A one-dimensional complex A₂BC with contact forces

The real line holds two bosons A of mass 5 and charge −1, one particle B of mass 1 and charge −1 and one particle C of mass 1 and charge 2. H = Σpᵢ²/2mᵢ + Σgᵢⱼδ(xᵢ − xⱼ) over six pairs (ħ = 1), with the charges' products g(AA) = 1, g(AB) = 1, g(AC) = −2 and g(BC) = −2. Is A₂BC stable, and where is the bottom E of its spectrum?

Decimal bounds are rounded outwards (lower ones down, upper ones up). Percentages come from the printed bounds.

A pair of reduced mass μ has the cusp exp(−κ|x|), with κ = −μg: κ(AA) = −1 × 5/2 = −5/2, κ(AB) = −1 × 5/6 = −5/6, κ(AC) = 2 × 5/6 = 5/3 and κ(BC) = 2 × 1/2 = 1. So AC is bound at −½ × 5/3 × 2 = −5/3 and BC is bound at −½ × 1 × 2 = −1.

Hall–Post: the internal kinetic energy is the sum of the pairs' relative ones with weights (mᵢ + mⱼ)/12, and each weight divides that pair's energy. Dropping the AA and AB repulsion leaves E ≥ −2 × (5/3)/(1/2) − 1/(1/6) = −38/3 ≥ −12.6667.

Barta: E is at least the least Hψ/ψ of any positive ψ. The product ψ of the six cusps cancels every δ, and decays in each gap at the rate a = Σκ of the pairs spanning it. With vᵢ = −∂ᵢ ln ψ/mᵢ, the six orderings up to reflection have
ordering | a | v | Hψ/ψ = −Σ½mv²
AABC | −5/3, 5/3, 13/3 | 1/3, −2/3, −8/3, 13/3 | −5/18 − 10/9 − 32/9 − 169/18 = −43/3
AACB | −5/3, 5/3, −2/3 | 1/3, −2/3, 7/3, −2/3 | −5/18 − 10/9 − 49/18 − 2/9 = −13/3
ABAC | −5/3, −2/3, 13/3 | 1/3, −1, −1, 13/3 | −5/18 − 1/2 − 5/2 − 169/18 = −38/3
ABCA | −5/3, −2/3, −5/3 | 1/3, −1, 1, −1/3 | −5/18 − 1/2 − 1/2 − 5/18 = −14/9
ACAB | −5/3, −2/3, −2/3 | 1/3, −1, 0, −2/3 | −5/18 − 1/2 − 2/9 = −1
BAAC | −2/3, −2/3, 13/3 | 2/3, 0, −1, 13/3 | −2/9 − 5/2 − 169/18 = −109/9
The least value, in AABC, proves E ≥ −43/3 ≥ −14.3334. The rate between A and ABC is −5/3, so ψ is not normalizable and is no trial state.

The v need not be a gradient. Squaring ∂ᵢ + mᵢvᵢ proves E ≥ −max Σ½mv² whenever the separation speeds of two neighbours, before and after their exchange, add up to at least −2g: −2 for AA, −2 for AB, 4 for AC and 4 for BC. The optimum rounds to this, with v reversed and negated in mirror images.
ordering | v | Σ½mv²
AABC | 0, −0.01, −2.14, 2.19 | 4.6881
AACB | 0, −0.73, 1.99, 1.66 | 4.6901
ABAC | 0, −0.58, −0.45, 2.83 | 4.6789
ABCA | −0.61, −1.79, 0.21, 0.93 | 4.7166
ACAB | −0.95, −0.3, 0.98, 0.16 | 4.71505
BAAC | 0, 0, −0.56, 2.79 | 4.67605
In BAAC, for instance, BA has 0 − 0.58 = −0.58 with ABAC, AA has 2 × (−0.56) = −1.12 and AC has 3.35 + 0.65 = 4 with BACA. Hence E ≥ −4.7166.

For an upper bound, let the rate in a gap depend freely on the two groups that it separates: a = 1.5 for A–ABC, 0.31 for B–A₂C, 3.2 for C–A₂B, 2.7 for A₂–BC and 2 for AB–AC.
ordering | probability, rounded to sum to 1 | v | Σ½mv² | contacts Σga
AABC | 0.0278 | −0.3, −0.24, −0.5, 3.2 | 5.614 | 1.5 + 2.7 − 6.4 = −2.2
AACB | 0.2866 | −0.3, −0.24, 2.39, 0.31 | 3.273 | 1.5 − 5.4 − 0.62 = −4.52
ABAC | 0.0375 | −0.3, −0.5, −0.24, 3.2 | 5.614 | 1.5 + 2 − 6.4 = −2.9
ABCA | 0.0799 | −0.3, −0.5, 0.5, 0.3 | 0.7000 | 1.5 − 4 − 3 = −5.5
ACAB | 0.3869 | −0.3, −0.5, 0.338, 0.31 | 0.6837 | −3 − 4 + 0.31 = −6.69
BAAC | 0.1813 | −0.31, −0.338, −0.24, 3.2 | 5.598 | 0.31 + 2 − 6.4 = −4.09
The unrounded entries give E ≤ −2.5949, and sums of 3, 8 and 24 such functions, with identical particles told apart and then symmetrized, give −2.7621, −2.9237 and −3.0170 (1.4 s).

Against E ≤ −3.0170, relative gaps are 320% for Hall–Post, 375% for Barta and 55% for the unrounded v, whose bound is −4.6900 (20 ms). Dropping the AA repulsion lowers that to −5.022. Dropping the AB repulsion lowers that to −5.360.

The same bound on the fragments gives thresholds of at least −4.0145 for B + A₂C, at least −2.6302 for A + ABC, −5/3 for AB + AC, −1 for A₂ + BC and 0 for C + A₂B. The upper bound is not below the value for B + A₂C, so stability is left open.